Building a superpotential for a spiked oscillator, one function at a time

In the continuum in three dimensions, H = −∇² + V(r) (ħ = 1, mass ½), with V(r) = r² + 1/r³. Bound the lowest level E with ℓ = 0 and with ℓ = 1 by factorizing H. Errors are relative to the kinetic energy.

Bounds are rounded outwards (lower ones down, upper ones up). Errors come from the printed numbers, unless stated otherwise.

For ℓ = 0 and any φ(r), let A = d/dr − 1/r + φ. On reduced radial functions H = A†A + L, where L = V + φ′ + 2φ/r − φ², so E ≥ inf L (Barta), as A†A ≥ 0. If the solution of Au = 0 has a finite norm and energy, it gives the upper bound ⟨L⟩. Maximizing inf L is a convex problem. Of 34 candidate terms, each step adds the one that does best and can be rounded and proved in interval arithmetic, with near ties going to the shorter formula. A few of the others, picked by rank, are compared with it, using unrounded and uncertified optima. The tables give each step's bounds, L at a few radii, and the time to round and prove the lower bound. Errors are measured from the middle of the node count's interval.

1. Alone, r leaves an error of 72%. Using r/√(25 + r²) instead would make it about the same, and using r/(25 + r²) instead would make it 1.1 times as large. With φ = 0.8r, L = 1/r³ + 2.4 + 0.36r² ≥ 3.46, tightest at r ≈ 1.3.
2. Adding 1/r^(3/2) removes 96% of the error. That gain would be 84% as large with e^(−2r), 57% with r e^(−r²) and 12% with √r. With φ = 0.95r − 0.89/r^(3/2), L = 0.2079/r³ − 0.445/r^(5/2) + 1.691/√r + 2.85 + 0.0975r² ≥ 4.349, tightest at r ≈ 1.6. Here u = r exp(−1.78/√r − 0.475r²).
3. Adding r/(4 + r²) removes 88% of the error. That gain would be 99.8% as large with r e^(−0.25r²), 88% with 1/(5 + r) and 61% with √r. With φ = 0.9982r − 0.8838/r^(3/2) − 0.313r/(4 + r²), L = 0.21889756/r³ − 0.4419/r^(5/2) + 1.76441832/√r + 2.9946 + 0.00359676r² − 0.5532588/(√r (4 + r²)) − 0.939/(4 + r²) + 0.6248732r²/(4 + r²) + 0.528031r²/(4 + r²)² ≥ 4.3806, tightest at r ≈ 0.52, 1.5 and 5.0.
4. Adding r/√(4 + r²) removes 55% of the error. That gain would be 97% as large with r/(25 + r²). With φ = 0.96r − 0.881/r^(3/2) − 0.633r/(4 + r²) + 0.2211r/√(4 + r²), φ′ = 0.96 + 1.3215/r^(5/2) + 0.633(2 + r)(r − 2)/(4 + r²)² + 0.8844/(4 + r²)^(3/2) and L ≥ 4.383, tightest at r ≈ 0.60, 1.4 and 2.1.

A validated node count gives 4.3849701 < E < 4.3849702, with a kinetic energy near 1.29.
step | lower | error | upper | error | L(0.5) | L(0.98) | L(1.4) | L(2) | L(3) | time
1 | 3.46 | 72% | ∞ | – | 10.49 | 3.81 | 3.47 | 3.96 | 5.68 | 5 ms
2 | 4.349 | 2.8% | 4.38525 | 0.022% | 4.412 | 4.405 | 4.354 | 4.383 | 4.683 | 30 ms
3 | 4.3806 | 0.34% | 4.384990 | 0.0015% | 4.3812 | 4.3878 | 4.3807 | 4.3850 | 4.3893 | 70 ms
4 | 4.383 | 0.15% | 4.384997 | 0.0021% | 4.3925 | 4.3847 | 4.3831 | 4.3831 | 4.3983 | 0.1 s

Refitting without one term multiplies the final unrounded error by 25 (r), 300 (1/r^(3/2)), 9.9 (r/(4 + r²)) and 2.4 (r/√(4 + r²)). At step 4 the dual optimum (uncertified), the lowest-energy distribution that these terms can't rule out, puts probabilities 0.0936, 0.6504 and 0.2560 at r ≈ 0.6116, 1.303 and 2.194. Its ⟨r⟩ ≈ 1.47 and ⟨V⟩ ≈ 3.10 compare with the true 1.47 and 3.10.

For ℓ = 1, L = V + φ′ + 4φ/r − φ².

1. Alone, r leaves an error of 15%. Using r/√(25 + r²) instead would make it 1.3 times as large, and using r/(25 + r²) instead would make it 1.6 times as large. With φ = 0.9r, L = 1/r³ + 4.5 + 0.19r² ≥ 5.22, tightest at r ≈ 1.5. Here u = r² exp(−0.45r²).
2. Adding 1/r^(3/2) removes 97% of the error. That gain would be 82% as large with e^(−2r). With φ = 0.993r − 0.446/r^(3/2), L = 0.801084/r³ − 1.115/r^(5/2) + 0.885756/√r + 4.965 + 0.013951r² ≥ 5.549, tightest at r ≈ 1.1 and 2.2. Here u = r² exp(−0.892/√r − 0.4965r²).
3. Adding r e^(−2r) removes 70% of the error. That gain would be 79% as large with r e^(−4r²). With φ = 0.9968r − 0.51/r^(3/2) + 0.33r e^(−2r), L = 0.7399/r³ − 1.275/r^(5/2) + 1.016736/√r + 4.984 + 0.00638976r² + 0.3366e^(−2r)/√r + 1.65e^(−2r) − 0.66r e^(−2r) − 0.657888r²e^(−2r) − 0.1089r²e^(−4r) ≥ 5.5569, tightest at r ≈ 0.76 and 1.7.

A validated node count gives 5.560306 < E < 5.560307, with a kinetic energy near 2.21.
step | lower | error | upper | error | L(0.6) | L(1.1) | L(1.6) | L(2.1) | L(3) | time
1 | 5.22 | 15% | 5.68 | 5.4% | 9.20 | 5.48 | 5.23 | 5.45 | 6.25 | 5 ms
2 | 5.549 | 0.51% | 5.56095 | 0.029% | 5.824 | 5.550 | 5.552 | 5.550 | 5.560 | 30 ms
3 | 5.5569 | 0.15% | 5.56042 | 0.0051% | 5.5858 | 5.5605 | 5.5570 | 5.5580 | 5.5591 | 80 ms

At step 2 the dual optimum (uncertified), the lowest-energy distribution that these terms can't rule out, puts probabilities 0.541 and 0.459 at r ≈ 1.10 and 2.21. Its ⟨r⟩ ≈ 1.61 and ⟨V⟩ ≈ 3.35 compare with the true 1.63 and 3.35.

These factorizations alone put the excitation energy between 1.1719 and 1.1775.